Temple and Schur bounds for Cu₄Ni₂ as a triangular prism

Sites 1, 5 are Ni²⁺ (s = 1); sites 2, 3, 4, 6 are Cu²⁺ (s = 1/2). H = Σ J Sᵢ·Sⱼ over 9 bonds (model values, cm⁻¹):
J = 60 on 1–2, 4–5, 5–6
J = 40 on 1–3, 1–4, 2–5
J = 10 on 3–6, 4–6
J = 8 on 2–3
Bound E(S), the lowest energy of total spin S, and find the ground state's spin.

Bounds are rounded outwards (lower ones down, upper ones up), and the squared elements w and the terms of Schur's sum are rounded up. Errors and differences come from the printed numbers.

With S(…) summing spins, H is H₀ = 60 S₁·S₂ + 40 S(1,2)·S₃ + 10 S₄·S₆ + 60 S(4,6)·S₅ plus V = 40 S₁·S₄ − 32 S₂·S₃ + 40 S₂·S₅ + 10 S₃·S₆. If S(1,2), S(1,2,3), S(4,6) and S(4,5,6) have spins a, b, c and d, H₀ has Kambe's levels ε = 10 a(a+1) + 20 b(b+1) − 25 c(c+1) + 30 d(d+1) − 165. Piece by piece,
  40 S₁·S₄ ≥ −40×(1/2)×(1 + 1) = −40
  −32 S₂·S₃ ≥ −32×(1/2)×(1/2) = −8
  40 S₂·S₅ ≥ −40×(1/2)×(1 + 1) = −40
  10 S₃·S₆ ≥ −10×(1/2)×(1/2 + 1) = −7.5
So V ≥ −40 − 8 − 40 − 7.5 = −95.5.

By Weyl, a sector's nth level is at least its nth ε − 95.5; ρ is this bound for n = 2. Its first Kambe state has ⟨H⟩ = η ≥ E, where each bond of V adds J × projection factors × the dot product of the groups it joins. V's squared elements w to other states follow from 6j symbols, and only nonzero ones are listed. Temple gives E ≥ η − Σw/(ρ − η) if η < ρ. The Schur complement gives E ≥ L if L < ρ and Σ w/(ε − 95.5 − L) ≤ η − L.

S = 0, 6 multiplets: (a, b, c, d) = (1/2, 0, 1, 0) at ε = −207.5, (1/2, 1, 1, 1) at −107.5, (3/2, 1, 1, 1) at −77.5, (1/2, 1, 0, 1) at −57.5, …
  η = −207.5 + 0 − 32×(−1/3)×(−3/4) + 0 + 0 = −215.5, and ρ = −203.
  To (1/2, 1, 1, 1) at −107.5: w = (4×40 + 2×40 − 3×10)²×1/72 = 612.5
  To (3/2, 1, 1, 1) at −77.5: w = (40 + 2×40)²×1/9 = 1600
  To (1/2, 1, 0, 1) at −57.5: w = (4×40 + 3×10)²×1/144 < 250.7
  To (3/2, 1, 0, 1) at −27.5: w = 40²×1/18 < 88.89
  Temple: E ≥ −215.5 − 2552.09/12.5 ≥ −419.7, worse than Weyl's −303.
  Schur: L = −251.7 works, as 612.5/48.7 + 1600/78.7 + 250.7/98.7 + 88.89/128.7 ≤ 12.58 + 20.34 + 2.55 + 0.7 = 36.17 ≤ 36.2.

S = 1, 13 multiplets: (a, b, c, d) = (1/2, 1, 1, 0) at ε = −167.5, (1/2, 0, 1, 1) at −147.5, (3/2, 1, 1, 0) at −137.5, (1/2, 1, 1, 1) at −107.5, …
  η = −167.5 + 0 − 32×(−1/3)×(1/4) + 0 + 0 = −989/6, between −164.84 and −164.83, and ρ = −243.
  To (1/2, 0, 1, 1) at −147.5: w = (4×40 + 2×40 − 3×10)²×1/216 < 204.2
  To (3/2, 1, 1, 0) at −137.5: w = 32²×2/9 < 227.6
  To (1/2, 1, 1, 1) at −107.5: w = (4×40 + 2×40 + 3×10)²×1/108 = 675
  To (1/2, 0, 0, 1) at −97.5: w = (4×40 + 3×10)²×1/432 < 83.57
  To (3/2, 1, 1, 1) at −77.5: w = (40 + 2×40)²×1/54 < 266.7
  To (1/2, 1, 0, 1) at −57.5: w = (4×40 − 3×10)²×1/216 < 78.25
  To (3/2, 1, 0, 1) at −27.5: w = 40²×1/108 < 14.82
  To (3/2, 2, 1, 1) at 2.5: w = (40 + 2×40)²×5/54 < 1334
  To (3/2, 2, 0, 1) at 52.5: w = 40²×5/108 < 74.08
  Temple fails, as η ≥ ρ.
  Schur: L = −248.3 works, as 204.2/5.3 + 227.6/15.3 + 675/45.3 + 83.57/55.3 + 266.7/75.3 + 78.25/95.3 + 14.82/125.3 + 1334/155.3 + 74.08/205.3 ≤ 38.53 + 14.88 + 14.91 + 1.52 + 3.55 + 0.83 + 0.12 + 8.59 + 0.37 = 83.3 ≤ 83.46.

S = 2, 11 multiplets: (a, b, c, d) = (1/2, 1, 1, 1) at ε = −107.5, (3/2, 1, 1, 1) at −77.5, (1/2, 1, 0, 1) at −57.5, (3/2, 2, 1, 0) at −57.5, …
  η = −107.5 + 40×(2/3)×(1/4) − 32×(−1/3)×(1/4) + 40×(−1/6)×(1/2) + 10×(1/2)×(1/4) = −100.25, and ρ = −173.
  To (3/2, 1, 1, 1) at −77.5: w = (40 + 8×32 − 2×40)²×1/288 = 162
  To (1/2, 1, 0, 1) at −57.5: w = (4×40 − 3×10)²×1/288 < 58.69
  To (3/2, 2, 1, 0) at −57.5: w = (40 + 2×40)²×1/18 = 800
  To (1/2, 0, 1, 2) at −27.5: w = (4×40 + 2×40 − 3×10)²×1/288 < 153.2
  To (3/2, 1, 0, 1) at −27.5: w = 40²×1/144 < 11.12
  To (3/2, 2, 1, 1) at 2.5: w = (40 − 2×40)²×1/32 = 50
  To (1/2, 1, 1, 2) at 12.5: w = (4×40 + 2×40 + 3×10)²×1/192 < 379.7
  To (3/2, 1, 1, 2) at 42.5: w = (40 + 2×40)²×1/96 = 150
  To (3/2, 2, 0, 1) at 52.5: w = 40²×1/16 = 100
  To (3/2, 2, 1, 2) at 122.5: w = (40 + 2×40)²×7/288 = 350
  Temple fails, as η ≥ ρ.
  Schur: L = −178.1 works, as 162/5.1 + 58.69/25.1 + 800/25.1 + 153.2/55.1 + 11.12/55.1 + 50/85.1 + 379.7/95.1 + 150/125.1 + 100/135.1 + 350/205.1 ≤ 31.77 + 2.34 + 31.88 + 2.79 + 0.21 + 0.59 + 4 + 1.2 + 0.75 + 1.71 = 77.24 ≤ 77.85.

Diagonalization certifies −237.9724 ≤ E(0) ≤ −237.9723. Errors from that upper end, relative to η − E ≈ −215.5 + 237.9723 = 22.4723, with Schur and Ritz keeping the lowest Kambe states exactly:
  Weyl: ≥ −303 (289%)
  Temple: ≥ −419.7 (809%)
  1 state: ≥ −251.7 (61%), ≤ −215.5 (100%)
  2 states: ≥ −250.4 (55%), ≤ −221.2 (75%)
  3 states: ≥ −240.0 (9.0%), ≤ −234.8 (14%)
  5 states: ≥ −237.9773 (0.022%), ≤ −237.919 (0.24%)
Second-order perturbation theory, −215.5 − 612.5/100 − 1600/130 − 250.7/150 − 88.89/180 ≈ −236.1, is too high by 8.3% of η − E.

For other spins Weyl gives E(3) ≥ −93 from (3/2, 2, 1, 1), E(4) ≥ 27 from (3/2, 2, 1, 2). That leaves S = 0 and 1 open. With every sector diagonalized, E(0) ≤ −237.9723 and any other spin has E ≥ −199.99, so 0 is lowest, by at least 37.9823 cm⁻¹.